Low levels of a harmonic trap with a soft Coulomb centre, bounded by tangent power laws

In the continuum in three dimensions, H = −½∇² + V(r) (ħ = 1, unit mass), with V(r) = r²/2 − 20/√(1 + r²). A level (n,ℓ) has n radial nodes and angular momentum ℓ. Bound (0,0), (0,1), (1,0), (0,2), (2,0), (1,2), (0,4), (2,1) and (3,0), with errors relative to each level's kinetic energy.

Bounds are rounded outwards (lower ones down, upper ones up). Errors and gaps come from the printed numbers.

Here V′ = r + 20r/(1 + r²)^(3/2) is positive, and V″ = 1 + 20/(1 + r²)^(3/2) − 60r²/(1 + r²)^(5/2). If V is a convex function of h(r), each tangent c + a h lies below V and bounds every level from below, by min–max. Concavity gives upper bounds. Any contact radius t is valid. The tables round the best t, and give the tangent's a and c, the level in the potential a h, and the bound that results. Errors are measured from the middle of the node count's intervals, in the last table.

For h = −1/r, rV″ + 2V′ = 3r + 60r/(1 + r²)^(3/2) − 60r³/(1 + r²)^(5/2) is positive, so V is convex in h. Then a = t³ + 20t³/(1 + t²)^(3/2) and c = 1.5t² − 20/√(1 + t²) + 20t²/(1 + t²)^(3/2). The Coulomb levels give E ≥ c − 0.5a²/N², with N = n + ℓ + 1. This is best where t³V′ = t⁴ + 20t⁴/(1 + t²)^(3/2) equals N².
level | N | t | a | c | level of a h | lower | error
(0,0) | 1 | 0.51 | 2.008 | −13.749 | −2.016 | −15.77 | 63%
(0,1) | 2 | 0.78 | 5.127 | −8.892 | −3.286 | −12.18 | 32%
(1,0) | 2 | 0.78 | 5.127 | −8.892 | −3.286 | −12.18 | 86%
(0,2) | 3 | 1.04 | 8.616 | −5.037 | −4.124 | −9.17 | 20%
(2,0) | 3 | 1.04 | 8.616 | −5.037 | −4.124 | −9.17 | 89%
(1,2) | 4 | 1.31 | 12.293 | −1.894 | −4.722 | −6.62 | 41%
(0,4) | 5 | 1.57 | 15.87 | 0.596 | −5.037 | −4.45 | 11%
(2,1) | 4 | 1.31 | 12.293 | −1.894 | −4.722 | −6.62 | 66%
(3,0) | 4 | 1.31 | 12.293 | −1.894 | −4.722 | −6.62 | 88%

For h = r², rV″ − V′ = −60r³/(1 + r²)^(5/2) is negative, so V is concave in h. Then a = 0.5 + 10/(1 + t²)^(3/2) and c = −10(2 + 3t²)/(1 + t²)^(3/2). The oscillator gives E ≤ c + M√(0.5a), with M = 4n + 2ℓ + 3. This is best where t³V′ = t⁴ + 20t⁴/(1 + t²)^(3/2) equals 0.25M².
level | M | t | a | c | level of a h | upper | error
(0,0) | 3 | 0.65 | 6.394 | −19.259 | 5.364 | −13.89 | 14%
(0,1) | 5 | 0.91 | 4.546 | −18.142 | 7.538 | −10.60 | 13%
(1,0) | 7 | 1.17 | 3.2427 | −16.749 | 8.913 | −7.83 | 25%
(0,2) | 7 | 1.17 | 3.2427 | −16.749 | 8.913 | −7.83 | 12%
(2,0) | 11 | 1.7 | 1.8034 | −13.907 | 10.445 | −3.46 | 31%
(1,2) | 11 | 1.7 | 1.8034 | −13.907 | 10.445 | −3.46 | 23%
(0,4) | 11 | 1.7 | 1.8034 | −13.907 | 10.445 | −3.46 | 8.1%
(2,1) | 13 | 1.96 | 1.4387 | −12.695 | 11.026 | −1.66 | 30%
(3,0) | 15 | 2.2 | 1.20857 | −11.706 | 11.660 | −0.04 | 31%

For h = ln r, rV″ + V′ = 2r + 40r/(1 + r²)^(3/2) − 60r³/(1 + r²)^(5/2) is positive, so V is convex in h. Then a = t² + 20t²/(1 + t²)^(3/2) and c = 0.5t² + (−t² − 20t²/(1 + t²)^(3/2)) ln(t) − 20/√(1 + t²). By scaling, E ≥ c + a[ε − ½ ln(2a)], where ε is a node-count bound for −∇² + ln r.
level | ε | t | a | c | level of a h | lower | error
(0,0) | 1.0443 | 0.57 | 4.586 | −14.635 | −0.292 | −14.93 | 29%
(0,1) | 1.6411 | 0.84 | 7.041 | −13.7337 | 2.2436 | −11.50 | 13%
(1,0) | 1.8474 | 0.97 | 7.900 | −13.645 | 3.692 | −9.96 | 29%
(0,2) | 2.0133 | 1.1 | 8.576 | −13.666 | 5.079 | −8.59 | 6.5%
(2,0) | 2.2896 | 1.37 | 9.570 | −13.866 | 7.787 | −6.08 | 24%
(1,2) | 2.3874 | 1.48 | 9.878 | −13.975 | 8.847 | −5.13 | 11%
(0,4) | 2.4971 | 1.63 | 10.2555 | −14.141 | 10.118 | −4.03 | 2.9%
(2,1) | 2.4909 | 1.62 | 10.231 | −14.129 | 10.043 | −4.09 | 17%
(3,0) | 2.5957 | 1.77 | 10.590 | −14.318 | 11.323 | −3.00 | 22%

A validated node count gives the true levels. They are shown with the gap between the best bounds above, the uncertified kinetic energy and mean radius, and the local power 1 + rV″/V′ there:
level | E between | envelope gap | ⟨T⟩ | ⟨r⟩ | power
(0,0) | −14.237 and −14.236 | 43% | 2.42 | 0.625 | 1.22
(0,1) | −11.053 and −11.052 | 26% | 3.48 | 0.899 | 0.80
(1,0) | −8.826 and −8.825 | 54% | 3.91 | 1.14 | 0.56
(0,2) | −8.316 and −8.315 | 18% | 4.22 | 1.16 | 0.54
(2,0) | −4.930 and −4.929 | 55% | 4.74 | 1.62 | 0.38
(1,2) | −4.584 and −4.583 | 34% | 4.91 | 1.64 | 0.39
(0,4) | −3.880 and −3.879 | 11% | 5.15 | 1.67 | 0.39
(2,1) | −3.186 and −3.185 | 47% | 5.17 | 1.85 | 0.42
(3,0) | −1.768 and −1.767 | 54% | 5.51 | 2.05 | 0.48

Of the eight steps between these levels in order of energy, the envelopes prove (0,0) < (0,1), (0,1) < (1,0) and (0,2) < (2,0). Convexity in −1/r itself (Baumgartner–Grosse–Martin) puts (1,0) above (0,1), (2,1) above (1,2) and (3,0) above (2,1), in fact by 2.2, 1.4 and 1.4. Concavity in r² puts (1,0) below (0,2), (2,0) below (1,2) and (1,2) below (0,4), in fact by 0.51, 0.35 and 0.70.